Ising model on the bcc lattice, with J₁, J₂ and Y

The infinite bcc lattice consists of the integer points (x, y, z) with all three coordinates even or all odd, with metric R² = x² + y² + z². Each site has a spin σ = ±1, and H = Σ J σᵢσⱼ + Σ Y σᵢσⱼσₖσₗ, counting each pair once, with couplings labelled by symmetry class. Y acts on every image of the tetrahedron (0,0,0), (2,0,0), (1,−1,1), (1,1,1) (6 per site).

class | R² | example | pairs per site
1 | 3 | (0,0,0) to (1,1,1) | 4
2 | 4 | (0,0,0) to (2,0,0) | 3

Bound the ground-state energy per site, E₀, for (J₁, J₂, Y) = (4, 1, 1), (2, −1, 1) and (−3, −1, 1).

With spatial averages C = ⟨σᵢσⱼ⟩ and U = ⟨σᵢσⱼσₖσₗ⟩, the energy per site is E = 4J₁C₁ + 3J₂C₂ + 6YU. An inequality that holds in every state of a small cluster can be averaged over all the cluster's symmetry images. That makes it a linear constraint on these moments in any configuration, periodic or not. Below, a, b, c, … are the values on a cluster's sites, in order, and brackets give the classes of their pairs. Each step adds a constraint that the last optimum violates, and minimizes E again. The steps were picked from a wider search, with the final certificate known.

For (4, 1, 1), E = 16C₁ + 3C₂ + 6U. Term by term, E ≥ −25 at the moments (C₁, C₂, U) = (−1, −1, −1).
On the triangle a (0,0,0), b (2,0,0), c (1,1,1) [ac, bc in class 1; ab in 2], ⟨(a+b+c)²⟩ = 3 + 4C₁ + 2C₂ ≥ 1, as the sum is odd, so L₁ = 1 + 2C₁ + C₂ ≥ 0. It was −2 at the last optimum; now linear programming gives E ≥ −19 at (−1, 1, −1).
On the tetrahedron a (0,0,0), b (2,0,0), c (1,−1,1), d (1,1,1) [ac, ad, bc, bd in 1; ab, cd in 2; abcd in U], ⟨(1−a)(1−b)(1−c)(1−d) + (1+a)(1+b)(1+c)(1+d)⟩ = 2 + 8C₁ + 4C₂ + 2U, so L₂ = 1 + 4C₁ + 2C₂ + U ≥ 0. It was −2; now E ≥ −11 at (−1/2, 1, −1).
On the tetrahedron a (0,0,0), b (2,0,0), c (1,−1,1), d (1,1,1), add these lines, whose means follow the arrows:
  −(ab + cd) → −2C₂
  abcd → U
Over 2⁴ states the least sum is −1, so L₃ = 1 − 2C₂ + U ≥ 0. It was −2; now E ≥ −7 at (−1, 1, 1).
The certificate is E + 7 = (15/4)L₂ + (9/4)L₃ + (1 + C₁), in which no term is negative. From above, a search of periodic cells suggests σ = −1 only where x ≡ 0 mod 2 (2-site cell, B2 order). Per cell 8 of 8 and 0 of 6 pairs are antiparallel, which matches the optimum, so E₀ = −7.
Relative to the ordering energy (a uniformly random configuration’s energy minus this one’s), 7, the gap went 257%, 171%, 57%, 0, and dropping one constraint reopens it to 100% (L₂) or 57% (L₃). For general couplings the multipliers are (3J₂ + 12Y)/4 on L₂, (12Y − 3J₂)/4 on L₃ and 4J₁ − 3J₂ − 12Y on (1 + C₁). Varying J₂ alone, the proof holds for −4 ≤ J₂ ≤ 4/3. Above 4/3 the structure is beaten by σ = −1 only where x + y + z ≡ 0 mod 4 (4-site cell, D0₃ order), with moments (0, 0, −1).

For (2, −1, 1), E = 8C₁ − 3C₂ + 6U. With L₁ to L₃, E ≥ −6 at (0, 0, −1).
The certificate is E + 6 = 2L₂ + (7/2)L₃ + (1/2)(1 + U). Take σ = −1 only where x + y + z ≡ 0 mod 4 (4-site cell, D0₃ order). Per cell 8 of 16 and 6 of 12 pairs are antiparallel, which matches the optimum, so E₀ = −6.
Relative to the ordering energy, 6, dropping one constraint reopens the gap to 67% (L₂) or 117% (L₃). The simpler choice of σ = −1 only where x ≡ 0 mod 2 (2-site cell, B2 order) has moments (−1, 1, 1), so the certificate's nonzero term is 1 + U = 2, and it lies (1/2)·2 = 1 above the lower bound.

For (−3, −1, 1), E = −12C₁ − 3C₂ + 6U. With L₁ to L₃, E ≥ −18 at (1, 0, −1).
On the sites of L₂, ⟨(1−a)(1−b)(1+c)(1+d) + (1+a)(1+b)(1−c)(1−d)⟩ = 2 − 8C₁ + 4C₂ + 2U, so L₄ = 1 − 4C₁ + 2C₂ + U ≥ 0. It was −4; now E ≥ −9 at (1, 1, 1).
The certificate is E + 9 = (15/4)L₃ + (9/4)L₄ + 3(1 − C₁). Take σ = +1 everywhere. Per cell 0 of 4 and 0 of 3 pairs are antiparallel, which matches the optimum, so E₀ = −9.
Relative to the ordering energy, 9, the gap went 100%, 0, and dropping one constraint reopens it to 67% (L₃) or 100% (L₄). As C₂ = 1 − (1/4)L₃ + (1/4)L₄ − (1 − C₁), and C₂ ≤ 1 always, any configuration within ε of E₀ has 1 − (1/3)ε ≤ C₂ ≤ 1.

The searches whose results were kept took 1 s.